Symmetry sectors of the t–J model on an open chain of four sites

The bonds ⟨ij⟩ are 1–2, 2–3, 3–4. N electrons, at most one to a site, hop with amplitude −t and interact by Σ J(Sᵢ·Sⱼ − nᵢnⱼ/4). Enclose the lowest eigenvalue E₀, and find its symmetry, for
  (a) N = 3; t = 3; J = 2
  (b) N = 3; t = 1; J = 4

Bounds are rounded outwards (lower ones down, upper ones up).

(a) Label an empty site 0, and order the creation operators by site, ↑ before ↓. A symmetry relabels them, and reordering gives a sign. Take Sᶻ = 1/2, which every multiplet has. Split the 12 states by their sign under the site swap (1 4)(2 3). In a sector, the amplitudes of a few configurations fix the rest, and each row below gives Hψ at one of them.

Sector (+), on ↑↑↓0, ↑↑0↓, ↑↓↑0, ↑↓0↑, ↑0↑↓, ↓↑↑0: [[−1, −3, 1, 0, 0, 0], [−3, 0, 0, 0, −3, 0], [1, 0, −2, −3, 0, 1], [0, 0, −3, 2, −1, 0], [0, −3, 0, −1, −1, 3], [0, 0, 1, 0, 3, −1]]. Its characteristic polynomial is x⁶ + 3x⁵ − 40x⁴ − 87x³ + 405x² + 432x − 648 = (x² − 3x − 9)(x⁴ + 6x³ − 13x² − 72x + 72). At x = −5.7 − u, x⁴ + 6x³ − 13x² − 72x + 72 is u⁴ + 16.8u³ + 79.34u² + 79.752u + 4.4721, which has no zero for u ≥ 0, and at x = −5.6 it has the other sign, −2.7264. The factor x² − 3x − 9 first vanishes at 3/2 − 3√5/2 ≈ −1.85. So the lowest root lies between −5.7 and −5.6.

Sector (−), on ↑↑↓0, ↑↑0↓, ↑↓↑0, ↑↓0↑, ↑0↑↓, ↓↑↑0: [[−1, −3, 1, 0, 0, 0], [−3, 0, 0, 0, −3, 0], [1, 0, −2, −3, 0, 1], [0, 0, −3, −4, 1, 0], [0, −3, 0, 1, −1, −3], [0, 0, 1, 0, −3, −1]]. Its polynomial is x⁶ + 9x⁵ − 10x⁴ − 207x³ − 171x² + 702x + 486 = (x² + 3x − 9)(x⁴ + 6x³ − 19x² − 96x − 54). At x = −6.91 − u, x⁴ + 6x³ − 19x² − 96x − 54 is u⁴ + 21.64u³ + 143.1086u² + 293.71…u + 2.39…, and at x = −6.9 it is −0.5319. The factor x² + 3x − 9 first vanishes at −3/2 − 3√5/2 ≈ −4.85. So the lowest root lies between −6.91 and −6.9.

So −6.91 ≤ E₀ ≤ −6.9, in sector (−). Every level of the other sector is at least 1.20 higher. A bound from the fully symmetric sector alone would have been false.

(b) Split the 12 states by their sign under the site swap (1 4)(2 3).

Sector (+), on ↑↑↓0, ↑↑0↓, ↑↓↑0, ↑↓0↑, ↑0↑↓, ↓↑↑0: [[−2, −1, 2, 0, 0, 0], [−1, 0, 0, 0, −1, 0], [2, 0, −4, −1, 0, 2], [0, 0, −1, −1, −2, 0], [0, −1, 0, −2, −2, 1], [0, 0, 2, 0, 1, −2]]. Its polynomial is x⁶ + 11x⁵ + 30x⁴ − 11x³ − 90x² − 41x + 3 = (x² − x − 1)(x⁴ + 12x³ + 43x² + 44x − 3). At x = −6.29 − u, x⁴ + 12x³ + 43x² + 44x − 3 is u⁴ + 13.16u³ + 53.9446u² + 68.06…u + 0.516…, and at x = −6.28 it is about −0.16. The factor x² − x − 1 first vanishes at 1/2 − √5/2 ≈ −0.62. So the lowest root lies between −6.29 and −6.28.

Sector (−), on ↑↑↓0, ↑↑0↓, ↑↓↑0, ↑↓0↑, ↑0↑↓, ↓↑↑0: [[−2, −1, 2, 0, 0, 0], [−1, 0, 0, 0, −1, 0], [2, 0, −4, −1, 0, 2], [0, 0, −1, −3, 2, 0], [0, −1, 0, 2, −2, −1], [0, 0, 2, 0, −1, −2]]. Its polynomial is x⁶ + 13x⁵ + 50x⁴ + 39x³ − 86x² − 71x + 59 = (x² + x − 1)(x⁴ + 12x³ + 39x² + 12x − 59). At x = −6.5 − u, x⁴ + 12x³ + 39x² + 12x − 59 is u⁴ + 14u³ + 58.5u² + 72.5u + 0.3125, and at x = −6.49 it is about −0.41. The factor x² + x − 1 first vanishes at −1/2 − √5/2 ≈ −1.62. So the lowest root lies between −6.5 and −6.49.

So −6.5 ≤ E₀ ≤ −6.49, in sector (−). Every level of the other sector is at least 0.20 higher. A bound from the fully symmetric sector alone would have been false.